Staging in an intercalation compound, with V₃, V₄, V₅, V₆, V₇ and μ

Each gallery of an infinite layered host is empty or full, n = 0 or 1, and full galleries must be at least 3 apart. The energy is the sum over i of w = V₃nᵢ₋₃nᵢ + V₄nᵢ₋₄nᵢ + V₅nᵢ₋₅nᵢ + V₆nᵢ₋₆nᵢ + V₇nᵢ₋₇nᵢ − μnᵢ. Bound the least energy per gallery, E₀, over all sequences, for (V₃, V₄, V₅, V₆, V₇, μ) = (1, 2, 1, 1, 2, 1), (1, 2, 3, 3, 1, 6), (2, 3, −8, 4, −3, 17) and (3, 1, 2, 2, 2, 1).

A sequence is a walk v → v′ on 19 states, the last seven symbols, and w(x) is the cost of appending x, with × if that is forbidden. For any function u, u(v′) − u(v) telescopes, so E₀ ≥ min [w + u(v′) − u(v)] over all steps. Any cycle's mean cost is an upper bound, and the best u reaches the minimum mean cycle.

For (1, 2, 1, 1, 2, 1), no step is cheaper than appending 1 to 0000000, so E₀ ≥ −1. Let fₖ(v) = min [w + fₖ₋₁(v′)], with f₀ = 0, be the least cost of k steps from v.

v | w(0) | w(1) | f₁ | f₂ | f₃ | f₄ | f₅ | f₆ | f₇
0000000 | 0 | −1 | −1 | −1 | −1 | −1 | −1 | −1 | −1
0000001 | 0 | × | 0 | 0 | 0 | 0 | 0 | 0 | 0
0000010 | 0 | × | 0 | 0 | 0 | 0 | 0 | 0 | −1
0000100 | 0 | 0 | 0 | 0 | 0 | 0 | 0 | −1 | −1
0001000 | 0 | 1 | 0 | 0 | 0 | 0 | −1 | −1 | −1
0001001 | 0 | × | 0 | 0 | 0 | 0 | 0 | 0 | 0
0010000 | 0 | 0 | 0 | 0 | 0 | −1 | −1 | −1 | −1
0010001 | 0 | × | 0 | 0 | 0 | 0 | 0 | 0 | 0
0010010 | 0 | × | 0 | 0 | 0 | 0 | 0 | 0 | −1
0100000 | 0 | 0 | 0 | 0 | −1 | −1 | −1 | −1 | −1
0100001 | 0 | × | 0 | 0 | 0 | 0 | 0 | 0 | 0
0100010 | 0 | × | 0 | 0 | 0 | 0 | 0 | 0 | −1
0100100 | 0 | 1 | 0 | 0 | 0 | 0 | 0 | −1 | −1
1000000 | 0 | 1 | 0 | −1 | −1 | −1 | −1 | −1 | −1
1000001 | 0 | × | 0 | 0 | 0 | 0 | 0 | 0 | 0
1000010 | 0 | × | 0 | 0 | 0 | 0 | 0 | 0 | −1
1000100 | 0 | 2 | 0 | 0 | 0 | 0 | 0 | −1 | −1
1001000 | 0 | 3 | 0 | 0 | 0 | 0 | −1 | −1 | −1
1001001 | 0 | × | 0 | 0 | 0 | 0 | 0 | 0 | 0

Cutting the walk into free pieces of k steps gives E₀ ≥ min fₖ/k = −1, −1/2, −1/3, −1/4, −1/5, −1/6, −1/7. Karp's algorithm finds the cycle (00000001), which gives E₀ ≤ −1/8, leaving gaps of 104%, 45%, 25%, 15%, 8.9%, 5.0%, 2.1%. Gaps are relative to the full range of the energy per gallery, from the minimum to the maximum mean cycle, 47/56. Take u = min [fₖ + (1/8)k] over k = 0 to 7. Then no excess Δ = w + u(v′) − u(v) + 1/8 is negative:

v | u | Δ(0) | Δ(1)
0000000 | −7/8 | 1/8 | 0
0000001 | 0 | 0 | ×
0000010 | −1/8 | 0 | ×
0000100 | −1/4 | 0 | 3/8
0001000 | −3/8 | 0 | 3/2
0001001 | 0 | 0 | ×
0010000 | −1/2 | 0 | 5/8
0010001 | 0 | 0 | ×
0010010 | −1/8 | 0 | ×
0100000 | −5/8 | 0 | 3/4
0100001 | 0 | 0 | ×
0100010 | −1/8 | 0 | ×
0100100 | −1/4 | 0 | 11/8
1000000 | −3/4 | 0 | 15/8
1000001 | 0 | 0 | ×
1000010 | −1/8 | 0 | ×
1000100 | −1/4 | 0 | 19/8
1001000 | −3/8 | 0 | 7/2
1001001 | 0 | 0 | ×

Δ vanishes along 0000001 → 0000010 → 0000100 → 0001000 → 0010000 → 0100000 → 1000000 → 0000000 → 0000001, which repeats (00000001), which is stage 8, so E₀ = −μ/8 = −1/8. No other cycle ties. A cheapest fault, …(00000001) 000000001 (00000001)…, pays 1/8 on 0000000 → 0000000. Now vary μ alone. As E₀ is concave, certificates at the crossings and limits (not shown) prove the whole table.

a ground state | E₀ | range
(0) | 0 | μ ≤ 0
(00000001) | −μ/8 | 0 ≤ μ ≤ 8/5
(00000001001) | (1 − 2μ)/11 | 8/5 ≤ μ ≤ 7/3
(00001001) | (1 − μ)/4 | 7/3 ≤ μ ≤ 5
(001) | (2 − μ)/3 | μ ≥ 5

For (1, 2, 3, 3, 1, 6), no step is cheaper than appending 1 to 0000000, so E₀ ≥ −6.

v | w(0) | w(1) | f₁ | f₂ | f₃ | f₄ | f₅ | f₆
0000000 | 0 | −6 | −6 | −6 | −6 | −11 | −11 | −11
0000001 | 0 | × | 0 | 0 | −5 | −5 | −5 | −7
0000010 | 0 | × | 0 | −5 | −5 | −5 | −7 | −8
0000100 | 0 | −5 | −5 | −5 | −5 | −7 | −8 | −8
0001000 | 0 | −4 | −4 | −4 | −4 | −8 | −8 | −8
0001001 | 0 | × | 0 | 0 | −2 | −3 | −3 | −4
0010000 | 0 | −3 | −3 | −3 | −5 | −8 | −8 | −10
0010001 | 0 | × | 0 | 0 | −4 | −4 | −4 | −6
0010010 | 0 | × | 0 | −2 | −3 | −3 | −4 | −7
0100000 | 0 | −3 | −3 | −5 | −6 | −8 | −10 | −11
0100001 | 0 | × | 0 | 0 | −5 | −5 | −5 | −7
0100010 | 0 | × | 0 | −4 | −4 | −4 | −6 | −8
0100100 | 0 | −2 | −2 | −3 | −3 | −4 | −7 | −8
1000000 | 0 | −5 | −5 | −6 | −6 | −10 | −11 | −11
1000001 | 0 | × | 0 | 0 | −5 | −5 | −5 | −7
1000010 | 0 | × | 0 | −5 | −5 | −5 | −7 | −8
1000100 | 0 | −4 | −4 | −4 | −4 | −6 | −8 | −8
1001000 | 0 | −3 | −3 | −3 | −3 | −7 | −8 | −8
1001001 | 0 | × | 0 | 0 | −2 | −3 | −3 | −4

So E₀ ≥ min fₖ/k = −6, −3, −2, −11/4, −11/5, −11/6. Karp's algorithm finds the cycle (0001), which gives E₀ ≤ −1, leaving gaps of 500%, 200%, 100%, 175%, 120%, 83%. Gaps are relative to the full range, 1. Take u = min [fₖ + k] over k = 0 to 6. Then no excess Δ = w + u(v′) − u(v) + 1 is negative:

v | u | Δ(0) | Δ(1)
0000000 | −7 | 1 | 0
0000001 | −2 | 0 | ×
0000010 | −3 | 0 | ×
0000100 | −4 | 1 | 0
0001000 | −4 | 1 | 0
0001001 | 0 | 0 | ×
0010000 | −4 | 0 | 0
0010001 | −1 | 0 | ×
0010010 | −1 | 0 | ×
0100000 | −5 | 0 | 1
0100001 | −2 | 0 | ×
0100010 | −2 | 0 | ×
0100100 | −2 | 0 | 1
1000000 | −6 | 0 | 0
1000001 | −2 | 0 | ×
1000010 | −3 | 0 | ×
1000100 | −3 | 0 | 0
1001000 | −3 | 0 | 0
1001001 | 0 | 0 | ×

Δ vanishes along 0010001 → 0100010 → 1000100 → 0001000 → 0010001, which repeats (0001), which is stage 4, so E₀ = (V₄ − μ)/4 = −1. Other cycles, such as (0001001), (00001001), (0000001001) and (00000001001), have no excess either. In all, 21 steps on 17 states lie on such cycles. The largest eigenvalue of their adjacency matrix is the root 1.2079 of x¹⁵ − x¹¹ − x⁸ − x⁷ − x⁵ − x⁴ + x³ + x + 1, whose logarithm, 0.189, is the residual entropy per gallery. Now vary μ alone.

a ground state | E₀ | range
(0) | 0 | μ ≤ 0
(00000001) | −μ/8 | 0 ≤ μ ≤ 8/5
(00000001001) | (1 − 2μ)/11 | 8/5 ≤ μ ≤ 6
(0001001) | (5 − 2μ)/7 | 6 ≤ μ ≤ 13
(001) | (4 − μ)/3 | μ ≥ 13

For (2, 3, −8, 4, −3, 17), no step is cheaper than appending 1 to 0010000, so E₀ ≥ −8 − 17 = −25.

v | w(0) | w(1) | f₁ | f₂ | f₃ | f₄
0000000 | 0 | −17 | −17 | −17 | −17 | −32
0000001 | 0 | × | 0 | 0 | −15 | −15
0000010 | 0 | × | 0 | −15 | −15 | −25
0000100 | 0 | −15 | −15 | −15 | −25 | −26
0001000 | 0 | −14 | −14 | −25 | −25 | −32
0001001 | 0 | × | 0 | 0 | −11 | −17
0010000 | 0 | −25 | −25 | −25 | −25 | −40
0010001 | 0 | × | 0 | 0 | −18 | −18
0010010 | 0 | × | 0 | −11 | −17 | −25
0100000 | 0 | −13 | −13 | −20 | −20 | −28
0100001 | 0 | × | 0 | 0 | −15 | −15
0100010 | 0 | × | 0 | −18 | −18 | −25
0100100 | 0 | −11 | −11 | −17 | −25 | −25
1000000 | 0 | −20 | −20 | −20 | −20 | −35
1000001 | 0 | × | 0 | 0 | −15 | −15
1000010 | 0 | × | 0 | −15 | −15 | −25
1000100 | 0 | −18 | −18 | −18 | −25 | −29
1001000 | 0 | −17 | −17 | −25 | −25 | −35
1001001 | 0 | × | 0 | 0 | −11 | −17

So E₀ ≥ min fₖ/k = −25, −25/2, −25/3, −10. Karp's algorithm finds the cycle (00001), which gives E₀ ≤ −5, leaving gaps of 400%, 150%, 67%, 100%. Gaps are relative to the full range, 5. Take u = min [fₖ + 5k] over k = 0 to 4. Then no excess Δ = w + u(v′) − u(v) + 5 is negative:

v | u | Δ(0) | Δ(1)
0000000 | −12 | 5 | 0
0000001 | 0 | 0 | ×
0000010 | −5 | 0 | ×
0000100 | −10 | 0 | 0
0001000 | −15 | 0 | 3
0001001 | 0 | 0 | ×
0010000 | −20 | 15 | 0
0010001 | −3 | 0 | ×
0010010 | −5 | 0 | ×
0100000 | −10 | 0 | 2
0100001 | 0 | 0 | ×
0100010 | −8 | 0 | ×
0100100 | −10 | 0 | 4
1000000 | −15 | 8 | 0
1000001 | 0 | 0 | ×
1000010 | −5 | 0 | ×
1000100 | −13 | 3 | 0
1001000 | −15 | 0 | 0
1001001 | 0 | 0 | ×

Δ vanishes along 0100001 → 1000010 → 0000100 → 0001000 → 0010000 → 0100001, which repeats (00001), which is stage 5, so E₀ = (V₅ − μ)/5 = −5. Other cycles, such as (0001001) and (00001001), have no excess either. In all, 14 steps on 12 states lie on such cycles. The largest eigenvalue of their adjacency matrix is the root 1.1528 of x¹² − x⁷ − x⁵ − x⁴ + 1, whose logarithm, 0.142, is the residual entropy per gallery. Now vary μ alone.

a ground state | E₀ | range
(0) | 0 | μ ≤ −8
(00001) | (−8 − μ)/5 | −8 ≤ μ ≤ 17
(0001001) | (−1 − 2μ)/7 | 17 ≤ μ ≤ 45
(001) | (6 − μ)/3 | μ ≥ 45

For (3, 1, 2, 2, 2, 1), no step is cheaper than appending 1 to 0000000, so E₀ ≥ −1.

v | w(0) | w(1) | f₁ | f₂ | f₃ | f₄ | f₅ | f₆ | f₇
0000000 | 0 | −1 | −1 | −1 | −1 | −1 | −1 | −1 | −1
0000001 | 0 | × | 0 | 0 | 0 | 0 | 0 | 0 | 0
0000010 | 0 | × | 0 | 0 | 0 | 0 | 0 | 0 | −1
0000100 | 0 | 2 | 0 | 0 | 0 | 0 | 0 | −1 | −1
0001000 | 0 | 0 | 0 | 0 | 0 | 0 | −1 | −1 | −1
0001001 | 0 | × | 0 | 0 | 0 | 0 | 0 | 0 | 0
0010000 | 0 | 1 | 0 | 0 | 0 | −1 | −1 | −1 | −1
0010001 | 0 | × | 0 | 0 | 0 | 0 | 0 | 0 | 0
0010010 | 0 | × | 0 | 0 | 0 | 0 | 0 | 0 | −1
0100000 | 0 | 1 | 0 | 0 | −1 | −1 | −1 | −1 | −1
0100001 | 0 | × | 0 | 0 | 0 | 0 | 0 | 0 | 0
0100010 | 0 | × | 0 | 0 | 0 | 0 | 0 | 0 | −1
0100100 | 0 | 4 | 0 | 0 | 0 | 0 | 0 | −1 | −1
1000000 | 0 | 1 | 0 | −1 | −1 | −1 | −1 | −1 | −1
1000001 | 0 | × | 0 | 0 | 0 | 0 | 0 | 0 | 0
1000010 | 0 | × | 0 | 0 | 0 | 0 | 0 | 0 | −1
1000100 | 0 | 4 | 0 | 0 | 0 | 0 | 0 | −1 | −1
1001000 | 0 | 2 | 0 | 0 | 0 | 0 | −1 | −1 | −1
1001001 | 0 | × | 0 | 0 | 0 | 0 | 0 | 0 | 0

So E₀ ≥ min fₖ/k = −1, −1/2, −1/3, −1/4, −1/5, −1/6, −1/7. Karp's algorithm finds the cycle (00000001), which gives E₀ ≤ −1/8, leaving gaps of 60%, 26%, 14%, 8.6%, 5.1%, 2.9%, 1.2%. Gaps are relative to the full range, 35/24. Take u = min [fₖ + (1/8)k] over k = 0 to 7. Then no excess Δ = w + u(v′) − u(v) + 1/8 is negative:

v | u | Δ(0) | Δ(1)
0000000 | −7/8 | 1/8 | 0
0000001 | 0 | 0 | ×
0000010 | −1/8 | 0 | ×
0000100 | −1/4 | 0 | 19/8
0001000 | −3/8 | 0 | 1/2
0001001 | 0 | 0 | ×
0010000 | −1/2 | 0 | 13/8
0010001 | 0 | 0 | ×
0010010 | −1/8 | 0 | ×
0100000 | −5/8 | 0 | 7/4
0100001 | 0 | 0 | ×
0100010 | −1/8 | 0 | ×
0100100 | −1/4 | 0 | 35/8
1000000 | −3/4 | 0 | 15/8
1000001 | 0 | 0 | ×
1000010 | −1/8 | 0 | ×
1000100 | −1/4 | 0 | 35/8
1001000 | −3/8 | 0 | 5/2
1001001 | 0 | 0 | ×

Δ vanishes along 0000001 → 0000010 → 0000100 → 0001000 → 0010000 → 0100000 → 1000000 → 0000000 → 0000001, which repeats (00000001), which is stage 8, so E₀ = −μ/8 = −1/8. No other cycle ties. A cheapest fault, …(00000001) 000000001 (00000001)…, pays 1/8 on 0000000 → 0000000. Now vary μ alone.

a ground state | E₀ | range
(0) | 0 | μ ≤ 0
(00000001) | −μ/8 | 0 ≤ μ ≤ 2
(0001) | (1 − μ)/4 | 2 ≤ μ ≤ 17
(001) | (5 − μ)/3 | μ ≥ 17